Sum-rule bounds on the π polarizability of NH₂CHCHCHNH

C₃H₆N₂ is the planar all-trans zigzag NH₂–CH–CH–CH–NH, numbered 1 to 5 in that order. Its chain bonds lie in the yz plane at ±30° to +y, with the even atoms towards +z, and all its angles are 120°, with the zigzag continued by the H on N5. It has N1–C2 = 1.37, C2–C3 = 1.36, C3–C4 = 1.45, C4–N5 = 1.28, N–H = 1.01 and C–H = 1.09 Å. Ĥ is the Coulomb Hamiltonian of 6 π electrons (32 more are frozen) in 5 orbitals: π₁² π₂² π₃² of Hartree–Fock (RHF) in cc-pVDZ, and the 2 virtual π combinations closest to the STO-3G space. Its rounded integrals define a finite-basis problem, not the continuum one. Energies are in Eh, with totals counted from E(RHF) = −225.969 Eh. The Fock levels are π₁ −0.514 (51% on N1), π₂ −0.437, π₃ −0.289 (39% on C3), π₄ 0.228 (36% on C2) and π₅ 0.394 (32% each on C3 and C4). Percentages are uncertified weights of orbitals on atoms and, below, of vectors in excitations i → a of the RHF determinant (only the largest are listed).

ψ is the lowest of 50 ¹A′ states (in Cs). An excited state n, at ω above it, has strength s = |⟨n|Y|ψ⟩|², where Y sums the electrons' coordinates. Bound α_yy = 2Σs/ω, and likewise α_zz, in atomic units, from the sums m_k = Σsωᵏ, which are expectation values in ψ, and a sharp floor under ω. Bounds are rounded outwards. Widths are taken from the printed bounds; other table entries, intermediate steps and diagnostics use unrounded values.

Y takes ψ into 49 excited ¹A′ states, as 88% π₃ → π₄. The lowest (83% π₃ → π₄) has ω ≥ Δ = 0.333. Both ψ and Δ come from an untimed diagonalization, and are then verified. The sums are m₀ = 5.40045, m₁ = 1.91456, m₂ = 0.705837 and m₃ = 0.278276. Putting every ω at Δ gives Unsöld's α_yy ≤ 2m₀/Δ = 10.801/0.333 ≈ 32.5. The mean is a₁ = m₁/m₀ = 0.35452, so by convexity α_yy ≥ 10.801/0.35452 ≈ 30.46. With the variance b₁² = m₂/m₀ − a₁² ≈ 0.00502, the worst case is a 2×2 matrix with elements a₁, b₁ and a* that has one level at Δ. That needs a* = 0.333 + 0.00502/(0.35452 − 0.333) ≈ 0.566, so α_yy ≤ 10.801/(0.35452 − 0.00502/0.5661) ≈ 31.25. From m₃ the true element is a₂ ≈ 0.6806, and 10.801/(0.35452 − 0.00502/0.6806) ≈ 31.113 is a lower bound again. In general the sums through m_2k fix k Lanczos steps, and α_yy = 2m₀/(a₁ − b₁²/(a₂ − b₂²/…)). As the derivatives of 1/ω alternate in sign, this is too low when cut off after a_k (Gauss), and too high when closed by the a* that puts a pole at Δ (Radau):
k | a_k | b_k | a* | α_yy ≥ | ≤ | width/middle
1 | 0.3545 | 0.07083 | 0.5661 | 30.46 | 31.25 | 2.6%
2 | 0.6806 | 0.2461 | 0.8619 | 31.113 | 31.190 | 0.25%
3 | 1.112 | 0.3076 | 0.7119 | 31.1707 | 31.1795 | 0.028%

The 3 steps take 0.6 ms. At k = 2, Gauss puts the rounded strengths 5.177 at 0.340 and 0.224 at 0.695, and Radau 4.855 at 0.333, 0.526 at 0.528 and 0.019 at 1.036. The uncertified spectrum's main lines are 4.43 at 0.333 (83% π₃ → π₄), 0.499 at 0.350 (20% π₃² → π₄²) and 0.248 at 0.566 (51% π₂ → π₅). Radau's pole at Δ gives 93% of its bound, and the real level 85% of α_yy. The upper side has 17% of the unrounded slack. The oscillator strengths sum to 2m₁ = 3.83, against 6 active electrons.

Z takes ψ into 49 excited ¹A′ states, as 32% π₁ → π₅, 22% π₂ → π₅ and 17% π₂ → π₄. The lowest (83% π₃ → π₄) has ω ≥ Δ = 0.333. Here m₀ = 1.149, so α_zz ≤ 2.297/0.333 ≈ 6.90, and then:
k | a_k | b_k | a* | α_zz ≥ | ≤ | width/middle
1 | 0.5612 | 0.1122 | 0.3882 | 4.09 | 4.35 | 6.2%
2 | 0.6298 | 0.2918 | 0.6855 | 4.244 | 4.284 | 0.94%
3 | 1.022 | 0.3812 | 0.7644 | 4.2687 | 4.2754 | 0.16%

By each table's last row, the difference α_yy − α_zz lies in [26.8953, 26.9108], and its sign is settled at k = 1. At a frequency ν < 0.333, 2/ω becomes 1/(ω − ν) + 1/(ω + ν). At k = 3, the ν² coefficient of α_yy lies in [268.70, 269.53], and α_yy(ν) in:
ν | k = 1 | k = 2 | k = 3
0.1 | [33.0, 34.3] | [34.01, 34.16] | [34.116, 34.137]
0.2 | [44.6, 48.3] | [47.32, 47.98] | [47.76, 47.91]
0.3 | [107, 160] | [138, 158] | [149.9, 156.8]

Changing C2–C3 from 1.36 Å, with new orbitals:
C2–C3 | Δ | m₀ | a₁ | b₁ | α_yy at k = 1 | at k = 3
1.20 Å | 0.369 | 4.742 | 0.3972 | 0.0692 | [23.87, 24.43] | [24.3258, 24.3341]
1.50 Å | 0.293 | 6.016 | 0.3224 | 0.0818 | [37.3, 38.9] | [38.748, 38.765]
1.60 Å | 0.261 | 6.518 | 0.3005 | 0.0914 | [43.3, 46.1] | [45.824, 45.864]

So α_yy rises at each step from 1.20 Å to 1.60 Å.